Partition function of an Ising spin glass on the complete bipartite graph K(3,6)

Spins σ = ±1 on sites a to i have H = −ΣJσσ′ over 18 bonds.
J = 1: ad, af, ag, ah, ai, bd, bf, bh, ce
J = −1: ae, be, bg, bi, cd, cf, cg, ch, ci
Bound ln Z at kT = 2.

Bounds are rounded outwards (lower ones down, upper ones up), and the gaps between them come from the printed numbers.

As a trial state, keep only the tree ae, ag, ai, bd, cd, ce, cf, ch. Correlations multiply along it, with t = tanh(1/2) = 0.4621, so the other bonds' J⟨σσ⟩ are: ad via ec, t³; af via ec, t³; ah via ec, t³; be via dc, t³; bf via dc, t³; bg via dcea, −t⁵; bh via dc, t³; bi via dcea, −t⁵; cg via ea, t³; ci via ea, t³. Gibbs–Bogoliubov adds (8t³ − 2t⁵)/T to 9 ln 2 + 8 ln cosh(1/2), so ln Z ≥ 7.572. Retuning the tree's correlations gives 8.533, with ce moving most, to 0.98.

If a random tree contains each bond with probability ρ, then H is the mean of tree models with couplings J/ρ, and convexity bounds ln Z from above. With the three trees
ae, ag, bd, bg, cd, cf, ch, ci
ag, bd, bf, bh, bi, ce, cg, ch
ad, af, ah, ai, be, bf, cg, ci
equally likely, ln Z ≤ 9 ln 2 + 4 ln cosh(3/2) + 4 ln cosh(3/4) ≤ 10.694. Over all 8,748 spanning trees, ρ is the effective resistance: 4/9 on every bond. That gives 10.495.

Any n sites can hold Σρ ≤ n − 1, and within that limit the best ρ evens out |J|/ρ. The densest part is the whole graph, with Σ|J| = 18 for eight tree bonds. So ln Z ≤ 9 ln 2 + 8 ln cosh(9/8) ≤ 10.495, whatever the signs.

Splitting Z by the relative signs of some spins merges them into one, which feels the sum of their fields. Each line bounds one branch's ln Z with its own best ρ, after any constant ΣJσσ′/T among the merged spins.
a = b: field 2d − 2e + 2f + 2h; 8 ln 2 + 5 ln cosh(6/5) + 2 ln cosh(1/2) ≤ 8.754
a = −b: field 2g + 2i; 8 ln 2 + 3 ln cosh(1) + 4 ln cosh(1/2) ≤ 7.327
a = b = c: field d − e + f − g + h − i; 7 ln 2 + 6 ln cosh(1/2) ≤ 5.5728
a = b = −c: field 3d − 3e + 3f + g + 3h + i; 7 ln 2 + 4 ln cosh(3/2) + 2 ln cosh(1/2) ≤ 8.5141
a = −b = c: field −d + e − f + g − h + i; 7 ln 2 + 6 ln cosh(1/2) ≤ 5.5728
a = −b = −c: field d − e + f + 3g + h + 3i; 7 ln 2 + 2 ln cosh(3/2) + 4 ln cosh(1/2) ≤ 7.0434
The table sums Z over the branches, giving each its own retuned tree for the lower bound. The spins are picked greedily for the upper bound, in an untimed search. Gaps are relative to ln Z − 9 ln 2, which by enumeration is 2.565.
spins merged | ln Z ≥ | ln Z ≤ | gap | time
ab | 8.774 | 8.970 | 7.6% | 0.07 s
abc | 8.803 | 8.804 | 0.039% | 0.01 s

Of 45 rings of 4 bonds, 16 are frustrated. Enumeration gives the levels −14 (×2), −12 (×4), −10 (×4), −8 (×16), … and ln Z = 8.803. Bethe's choice ρ = 1 gives 8.400, which the bounds already show to be too low. At other temperatures, without branching, ln Z is bounded as follows.
T | tree ≥ | exact | reweighted ≤
8 | 6.30 | 6.38 | 6.56
4 | 6.53 | 6.84 | 7.45
1 | 14.96 | 14.98 | 18.79
1/2 | 28.72 | 28.73 | 36.70